The mixture A₄B₃ in a three-dimensional trap, with Gaussian forces

Four bosons A of mass 3 and three bosons B of mass 4 move in ℝ³, each with p²/2m + ½mx² (ħ = ω = 1). A pair at distance r has V = −0.2 exp(−r²) for AA, V = 0.8 exp(−r²) for AB and V = 0.4 exp(−r²) for BB. E is the ground-state energy.

Bounds, including those on the pairs' levels, are rounded outwards (lower ones down, upper ones up). The gap and percentages come from the printed numbers.

The total mass is 12 + 12 = 24. Post's identity makes H − 3/2 a sum of pair terms ½wp² + ½kr² + V, with k = mm′/24 and w = (m + m′)²/(24mm′). Bazley's projection certifies their levels.
pair | number | k | w | √(wk) | first order | level ≥
AA | 6 | 3/8 | 1/6 | 0.2500 | 0.3750 − 0.0930 | 0.2775
AB | 12 | 1/2 | 49/288 | 0.29167 | 0.4375 + 0.4015 | 0.7719
BB | 3 | 2/3 | 1/6 | 0.3333 | 0.5000 + 0.2177 | 0.7041
So E ≥ 1.5 + 6 × 0.2775 + 12 × 0.7719 + 3 × 0.7041 = 14.5401.

The internal kinetic energy of A₄ and B₃ can be reshared, since any normalized mix of pᵢ − P/N, pⱼ − P′/N′ and two species' relative momentum is conjugate to r, with P and P′ their total momenta. A share s from N bosons of total mass M gives like pairs w = 4s/M, and n unlike pairs √w = Σ√(s(N − 1)²/Mn) + √((M + M′)²/24MM′n). A gives 0.78 (was 1/2) to AA and 0.22 (was 1/2) to AB; B gives 0.34 (was 1/2) to AB and 0.66 (was 1/2) to BB (0.26 s to optimize).
pair | w, rounded down | √(wk) | first order | level ≥
AA | 0.78 × 1/3 ≥ 0.26000 | 0.31225 | 0.4684 − 0.0806 | 0.3840
AB | [√(0.22 × 1/16) + √(0.34 × 1/36) + √(1/72)]² ≥ 0.11041 | 0.23496 | 0.3524 + 0.4489 | 0.7193
BB | 0.66 × 1/3 ≥ 0.22000 | 0.3830 | 0.5745 + 0.2025 | 0.7646
Now E ≥ 1.5 + 6 × 0.3840 + 12 × 0.7193 + 3 × 0.7646 = 14.7294.

From above take exp(−½Σar²), with a = 0.46 for AA, 0.27 for AB and 0.57 for BB. A pair has ⟨r²⟩ = (3/2)R and ⟨exp(−r²)⟩ = (1 + R)^(−3/2), where R is its resistance in a network of conductances a. Modes within A have stiffness 4 × 0.46 + 3 × 0.27 = 2.65 and within B have stiffness 4 × 0.27 + 3 × 0.57 = 2.79. Energies are rounded up.
pair | R | (3/4)a(1/m + 1/m′) | (3/4)kR | ⟨V⟩ | all such pairs
AA | 2/2.65 ≈ 0.75472 | 0.23000 | 0.21227 | −0.08604 | 2.13738
AB | (3/4)/2.65 + (2/3)/2.79 + 1/3.240 ≈ 0.8306 | 0.11813 | 0.31148 | 0.32300 | 9.03132
BB | 2/2.79 ≈ 0.71685 | 0.21375 | 0.35843 | 0.17782 | 2.25000
With the centre of mass, E ≤ 14.9187.

So 14.7294 ≤ E ≤ 14.9187. The gap 0.1893 is 3.8% of the trial state's Σ|⟨V⟩| = 4.93, and resharing closed 50% of Post's. Gaussians of the unrounded widths overshoot the reshared levels by totals of 0.0036 for AA, 0.1785 for AB and 0.0055 for BB, leaving 0.0017 for the trial state's extra kinetic energy and rounding. Repulsion wins, as E is above the free 10.5.

Changing only AB gives:
V for AB | A's share to AB | Post | reshared | upper
−0.8 exp(−r²) | 0.62 | 5.073 | 5.317 | 5.350
0.4 exp(−r²) | 0.31 | 12.740 | 12.822 | 12.859
1.6 exp(−r²) | 0.22 | 17.038 | 17.251 | 18.340